Replacing the long-range repulsion in a 12-dot piece of the triangular lattice by a short-range lower bound

The dots, with one orbital each, lie on a triangular grid:

 1   2
   3       4   5
 6   7   8   9
  10  11  12

The 20 nearest-neighbour bonds are 1–2–3, 4–5, 6–7–8–9, 10–11–12, 1–3, 3–6, 3–7, 4–8, 4–9, 5–9, 6–10, 7–10, 7–11, 8–11, 8–12 and 9–12. The Hamiltonian is H = −t Σ hᵢⱼ + U Σ nᵢ↑nᵢ↓ + Σ Vᵢⱼnᵢnⱼ, where hᵢⱼ = Σσ (c†ᵢσ cⱼσ + h.c.) hops along a bond. Here t = 1 and U = 6, so energies are in units of t. The last sum has each pair of dots once. At r spacings apart, Vᵢⱼ is 3/r rounded to 0.01.

E₀ is the lowest energy of this finite extended Hubbard model with three electrons. How much of the repulsion can a short-range model keep, while staying below it as an operator?

Bounds are rounded outwards (lower ones down, upper ones up), and the uniform repulsion W is rounded down. Errors come from the printed numbers.

Up to one-body terms the repulsion is ½Σᵢⱼ Vᵢⱼnᵢnⱼ, with Vᵢᵢ = U. Some of its rows are:
dot 1: 6.00, 3.00, 3.00, 1.13, 0.83, 1.73, 1.50, 1.13, 0.87, 1.13, 1.00, 0.83
dot 2: 3.00, 6.00, 3.00, 1.73, 1.13, 1.50, 1.73, 1.50, 1.13, 1.13, 1.13, 1.00
dot 3: 3.00, 3.00, 6.00, 1.50, 1.00, 3.00, 3.00, 1.73, 1.13, 1.73, 1.50, 1.13
dot 4: 1.13, 1.73, 1.50, 6.00, 3.00, 1.13, 1.73, 3.00, 3.00, 1.13, 1.50, 1.73
dot 5: 0.83, 1.13, 1.00, 3.00, 6.00, 0.83, 1.13, 1.73, 3.00, 0.87, 1.13, 1.50
dot 6: 1.73, 1.50, 3.00, 1.13, 0.83, 6.00, 3.00, 1.50, 1.00, 3.00, 1.73, 1.13

Put xᵢ = nᵢ − ρᵢ, with ρ = (0.32, 0.23, 0.3, 0.21, 0.21, 0.19, 0.26, 0.27, 0.33, 0.21, 0.26, 0.21) rounded from the density of H's numerical ground state and adjusted so that Σxᵢ = 0; all eigenvalues below are on such neutral vectors. If V − W is positive semidefinite on them, dropping ½x·(V − W)x can only lower the energy. This is Onsager's argument, and it leaves the repulsion W and a one-body potential. The simpler model's ground state, tried in the full H, also gives an upper bound. A uniform on-site W can be as large as V's least eigenvalue, 1.848, whose charge pattern is (0.11, 0.07, −0.37, 0.24, −0.20, 0.13, 0.47, −0.56, 0.23, −0.32, 0.19, 0.03). With W = 1.84, the dropped term's mean in H's numerical ground state is spread over V's eigenvectors as follows.

eigenvalue v | ⟨x²⟩ along it | ½(v − 1.84)⟨x²⟩
1.848 | 0.2619 | 0.001
1.987 | 0.2489 | 0.018
2.190 | 0.2543 | 0.045
2.495 | 0.2586 | 0.085
2.910 | 0.2648 | 0.142
2.953 | 0.2309 | 0.128
3.699 | 0.2215 | 0.206
4.098 | 0.2264 | 0.256
5.259 | 0.1866 | 0.319
8.196 | 0.1084 | 0.344
10.210 | 0.0687 | 0.288

A small semidefinite program then chooses, for each of three ranges, a W that is positive semidefinite on neutral vectors and makes that mean nearly least, and V − W ⪰ 0 is checked exactly after rounding. The longest-ranged W is not shown. The table has each entry where some W isn't 0.

dot or pair | V | W on-site | W up to one bond
1 | 6.00 | 2.86 | 4.70
2 | 6.00 | 2.65 | 4.32
3 | 6.00 | 1.80 | 3.82
4 | 6.00 | 2.20 | 3.70
5 | 6.00 | 2.47 | 4.40
6 | 6.00 | 2.19 | 3.30
7 | 6.00 | 1.81 | 3.45
8 | 6.00 | 1.43 | 3.49
9 | 6.00 | 1.95 | 3.90
10 | 6.00 | 1.76 | 4.08
11 | 6.00 | 1.73 | 3.79
12 | 6.00 | 2.09 | 3.71
1–2 | 3.00 | 0 | 1.80
1–3 | 3.00 | 0 | 1.51
2–3 | 3.00 | 0 | 1.36
3–6 | 3.00 | 0 | 0.82
3–7 | 3.00 | 0 | 0.85
4–5 | 3.00 | 0 | 1.27
4–8 | 3.00 | 0 | 0.91
4–9 | 3.00 | 0 | 1.08
5–9 | 3.00 | 0 | 1.37
6–7 | 3.00 | 0 | 0.74
6–10 | 3.00 | 0 | 1.02
7–8 | 3.00 | 0 | 0.95
7–10 | 3.00 | 0 | 0.94
7–11 | 3.00 | 0 | 0.91
8–9 | 3.00 | 0 | 0.87
8–11 | 3.00 | 0 | 0.93
8–12 | 3.00 | 0 | 0.82
9–12 | 3.00 | 0 | 0.99
10–11 | 3.00 | 0 | 1.23
11–12 | 3.00 | 0 | 1.02

Each interacting model's energy is certified by Cholesky factorization in every spin sector, in about 0.04 s. The best determinant found gives −4.281, which is 0.222 above the last row's upper bound. Errors are measured from that bound, as shares of this correlation energy.

W | largest eigenvalue of V − W | dropped term's mean in H's state | Σ⟨nᵢ↑nᵢ↓⟩ in the simpler model | E₀ ≥ | E₀ ≤ | lower bound's error
none (Hartree) | 10.21 | 3.976 | 0.18 | −8.914 | −3.857 | 1987%
uniform on-site | 8.37 | 1.832 | 0.11 | −6.562 | −4.192 | 927%
on-site | 8.07 | 1.575 | 0.11 | −6.328 | −4.163 | 822%
up to one bond | 3.51 | 0.414 | 0.06 | −4.935 | −4.484 | 195%
up to two bonds | 1.34 | 0.167 | 0.05 | −4.674 | −4.499 | 77%
all of V | 0.00 | 0.000 | 0.05 | −4.504 | −4.503 | –

Cutting V off in the fluctuations x, while keeping the one-body potential, isn't safe. Taking U alone or U and the bonds' Vᵢⱼ as W leaves least eigenvalues of −4.15 and −4.42 in V − W, and gives energies of about −1.595 and −4.150, both above E₀.